A two-dimensional donor with Rashba and Dresselhaus couplings

In effective atomic units, H = ½p² + 3σ_xp_y − σ_yp_x − 1/r, with Pauli matrices σ. The Rashba and Dresselhaus constants are 2 and 1, with x along [110]. Enclose E, the lowest level with J_z = L_z + σ_z/2 ≡ 1/2 mod 2, in the 2D continuum.

Bounds are rounded outwards (lower ones down, upper ones up), and each ε up to which W ≥ 0 is proved is rounded down. Gaps and percentages come from the printed numbers.

Without the attraction, H₀ has the lowest band ½p² − √((3p_y)² + p_x²). Its minimum is at |p| = 3, where the energy is E₀ = −3²/2 = −4.5.

Absorbing the coupling into a matrix gauge field costs at most (1 + 9)/2, so the diamagnetic inequality gives E ≥ −2 − 5 = −7. Giving 0.195p² to the attraction puts its lowest level in this sector, n = 1/2, at −2/0.39. Then the band of H₀ − 0.195p² starts at −3²/1.22 = −450/61. Together, E ≥ −12.506. From above, the trial function e^(−λr) with n, m, spin = 1/2, 0, ↑ has ⟨H⟩ = 0.5λ² − 2λ, and λ = 2 gives E ≤ −2.

To prove E ≥ ε, show that H − ε has no negative eigenvalue. For a share t of the kinetic energy, write H − ε = [t(p² + λ²)/2 − 1/r] + W. The bracket is diagonal in the Sturmians, which are Coulomb functions with the common exponent λ and ⟨1/r⟩ = 1. Its entries are tλn − 1, with n = radial nodes + |m| + ½, so only the first few are negative. If W ≥ 0, then W ≥ WP(PWP)⁻¹PW for any projector P (Aronszajn), and with P on a few Sturmians that leaves a finite matrix. For one function φ, with w = ⟨s, Wφ⟩ on each Sturmian s, the determinant changes sign, so that one negative eigenvalue is lifted, if ⟨φ, Wφ⟩ + Σw²/(tλn − 1) < 0. Sturmians left out of a table have w = 0.

Take t = 0.28, λ = 4 and ε = −8.6. Then the band of H₀ − 0.14p² starts at −3²/1.44 = −6.25. That is at least ε + tλ²/2 = −6.36, so W ≥ 0. For the single Sturmian φ with n, m, spin = 1/2, 0, ↑,
  Wφ = [1.44/r + 0.6 + 3σ_xp_y − σ_yp_x]φ.
The table has each operator's element between s and φ at λ = 1. By scaling, w is their sum with the weights 0.6/4 = 0.15, 3 and −1, plus 1.44 for s = φ.
s (n, m, spin) | overlap | σ_xp_y | σ_yp_x | w | tλn − 1 | w²/(tλn − 1)
1/2, 0, ↑ | 1/2 | 0 | 0 | 1.515 | −0.44 | −5.216
3/2, 0, ↑ | −1/2 | 0 | 0 | −0.07500 | 0.68 | 0.0083
3/2, 1, ↓ | 0 | √2/4 | −√2/4 | 1.414 | 0.68 | 2.940
3/2, −1, ↓ | 0 | −√2/4 | −√2/4 | −0.7071 | 0.68 | 0.7353
The last column and ⟨φ, Wφ⟩ = 1.515 add up to −0.017 < 0. That lifts the bracket's only negative entry, so E ≥ −8.6.

A mixture φ = Σ c·s does better, at t = 0.2, λ = 4 and ε = −7.55. Then the band of H₀ − 0.1p² starts at −3²/1.6 = −5.625. That covers ε + tλ²/2 = −5.95. With ⟨X⟩ for ⟨s, Xφ⟩ at λ = 4,
  w = ⟨s, Wφ⟩ = 3.2·n·c − 0.45⟨1⟩ + 3⟨σ_xp_y⟩ − ⟨σ_yp_x⟩.
s (n, m, spin) | c | ⟨1⟩ | ⟨σ_xp_y⟩ | ⟨σ_yp_x⟩ | w | tλn − 1 | w²/(tλn − 1)
1/2, 0, ↑ | 8 | 1.0000 | −1.0607 | 0.35355 | 8.8144 | −0.6 | −129.49
3/2, 0, ↑ | 0 | −1.0000 | 0 | 0 | 0.45000 | 0.2 | 1.0125
3/2, 1, ↓ | −2 | −0.750000 | 2.82843 | −2.82843 | 2.0512 | 0.2 | 21.037
3/2, −1, ↓ | 1 | 0.37500 | −2.8284 | −2.8284 | −1.0256 | 0.2 | 5.2593
5/2, 0, ↑ | 0 | 0 | 1.06066 | −0.353553 | 3.5355 | 1 | 12.500
5/2, 1, ↓ | 0 | 0.43301 | 0 | 0 | −0.19485 | 1 | 0.0380
5/2, −1, ↓ | 0 | −0.216506 | 0 | 0 | 0.097428 | 1 | 0.00949
5/2, 2, ↑ | 0 | 0 | −1.7321 | −1.7321 | −3.4642 | 1 | 12.001
5/2, −2, ↑ | 0 | 0 | −0.86603 | 0.86603 | −3.4641 | 1 | 12.000
Here Σ cw = 65.39 and the last column sums to −65.63. Their total is negative, so E ≥ −7.55.

Now P takes all Sturmians with n ≤ N. The upper bound is Rayleigh–Ritz's in the same shells, with its own λ, and both are checked in interval arithmetic.
N | functions | λ | t | lower | upper | gap/binding | seconds, given λ
1/2 | 1 | 4 | 0.28 | −8.6 | −2.0 | 3.1 | 0.007
3/2 | 4 | 4 | 0.21 | −7.38 | −5.3 | 0.99 | 0.008
5/2 | 9 | 4 | 0.176 | −6.90 | −6.19 | 0.34 | 0.009
9/2 | 25 | 4 | 0.16 | −6.640 | −6.564 | 0.036 | 0.009
13/2 | 49 | 4 | 0.158 | −6.6102 | −6.6026 | 0.0036 | 0.02
19/2 | 100 | 4 | 0.157 | −6.607069 | −6.60685 | 1.0e-4 | 0.03
27/2 | 196 | 4 | 0.157 | −6.6069826 | −6.6069808 | 8.5e-7 | 0.07
The binding energy obeys 2.1069808 ≤ E₀ − E ≤ 2.1069826, and relative gaps use its lower end. The earlier lower bounds fall short of the best upper one by 19% (diamagnetic inequality), 280% (shared kinetic energy), 95% (one-function projection) and 45% (mixture).

Perturbation theory from −2 adds −5 (|m| = 1) at second order. Its total, −7.000, is below the best lower bound by 19% of the binding energy.

Keeping only the lowest angular momenta, at N = 19/2 and the same λ, with t searched afresh:
max abs(m) | its weight in ψ at N = 27/2 (uncertified) | lower | upper
0 | 0.4644 | −8.5 | −1.9
1 | 0.3706 | −7.23 | −5.69
2 | 0.1145 | −6.85 | −6.35
3 | 0.0362 | −6.678 | −6.541
4 | 0.0101 | −6.626 | −6.587

At N = 19/2 and λ = 4, a small t leaves more Sturmians with tλn < 1, and a large t makes W ≥ 0 fail sooner:
t | 1/(tλ) | W ≥ 0 is proved up to ε = | lower
0.02 | 12.5 | −4.752 | none found
0.04 | 6.25 | −5.008 | −6.6096
0.09 | 2.78 | −5.666 | −6.60743
0.157 | 1.59 | −6.595 | −6.607069
0.31 | 0.806 | −9.002 | −9.01

The best Ritz function's moments (uncertified), with the first trial's in brackets, are ⟨1/r⟩ ≈ 4.18 (4.00), ⟨r⟩ ≈ 0.475 (0.500), ⟨σ_xp_y⟩ ≈ −2.94 (0) and ⟨σ_yp_x⟩ ≈ 0.227 (0).

Varying a factor on the coupling:
factor | E₀ | binding at least | at most
0.3 | −0.405 | 2.0344 | 2.0345
0.7 | −2.205 | 2.0896 | 2.0897
1 | −4.5 | 2.1069 | 2.1070
1.4 | −8.82 | 2.1155 | 2.1156